A Delsarte–Yudin test of the harmonic frame {0, 1, 3, 4, 6} modulo 9 as a ground state of 1/r on ℂP⁴

N = 9 pure states of a system with 5 levels act as classical particles. Unit vectors x and y have the distance r = √(1 − |⟨x,y⟩|²). The energy E sums 1/r over all 36 pairs, and E₀ is its minimum. The candidate is the states with amplitudes ω^(ja)/√5, where ω = exp(2πi/9), a runs over 0, 1, 3, 4, 6, and j = 0, …, 8.

Bounds are rounded outwards (lower ones down, upper ones up). Unlike other decimals, differences from a bound (also as percentages) use its printed value.

Among the a, the differences 1, 2, …, 4 modulo 9 occur 2, 2, 4, 2 times. So |Σ ω^(ja)|² = 1, 1, 7, 1 for j = 1, …, 4, and dividing by 25 gives the squared overlaps.

With t = |⟨x,y⟩|², a pair has f(t) = 1/(1 − t)^(1/2). The zonal polynomials of ℂP⁴ are P₁ = (5t − 1)/4, P₂ = (21t² − 12t + 1)/10, P₃ = (84t³ − 84t² + 21t − 1)/20, … Decimals are calculated from unrounded values, and then rounded.
t | partners n | f | P₁ | P₂ | P₃
1/25 | 6 | 1.02062 | −1/5 | 173/3125 | −1129/78125
7/25 | 2 | 1.17851 | 1/10 | −223/3125 | 1081/156250
So E/N = ½ Σ n f = 4.24037. The candidate's structure factors S_k = 1 + Σ n P_k are S₁ = 0, S₂ = 3717/3125, S₃ = 72432/78125, so it's a 1-design. Any configuration's S_k are sums of squares, and for h = Σ c_k P_k,
2E/N = 9c₀ − h(1) + Σ n (f − h) + Σ_(k≥1) c_k S_k.
A bound needs h ≤ f and c₁, c₂, … ≥ 0.

Interpolating f at its own 1/25, 1/25, 7/25, 7/25 gives Newton coefficients 1.02062, 0.531573, 0.526267, 0.594256, and h = 1.13848 + 0.698578 P₁ + 0.43171 P₂ + 0.141489 P₃. It proves E₀/N ≥ 3.9180, and misses the candidate by (c₂S₂ + c₃S₃)/2 ≈ 0.322.

With S₁ = 0 the 8 partners have the mean t = 1/10, so Jensen's inequality suggests a tangent there. At t = 1/10, f = 1.05409 and f′ = 0.585607, so the tangent is h = 1.11265 + 0.468486 P₁. The slack f − h = (t − 1/10)² f⁽²⁾(ξ)/2 is nonnegative, like every derivative of f. Hence E₀/N ≥ (9c₀ − h(1))/2 ≈ (9 × 1.11265 − 1.58114)/2, and
4.2163 ≤ E₀/N ≤ 4.2404.

These bounds differ by 0.0241, which is 7.3% of the 0.331 saved over random positions. Of the slack, 20.8% comes from t = 1/25 and 79.2% from t = 7/25. The candidate is not a ground state: numerical descent reaches a verified E/N ≤ 4.2171, which is below the candidate's E/N by 0.0233, or 97% of the gap. So 4.2163 ≤ E₀/N ≤ 4.2171.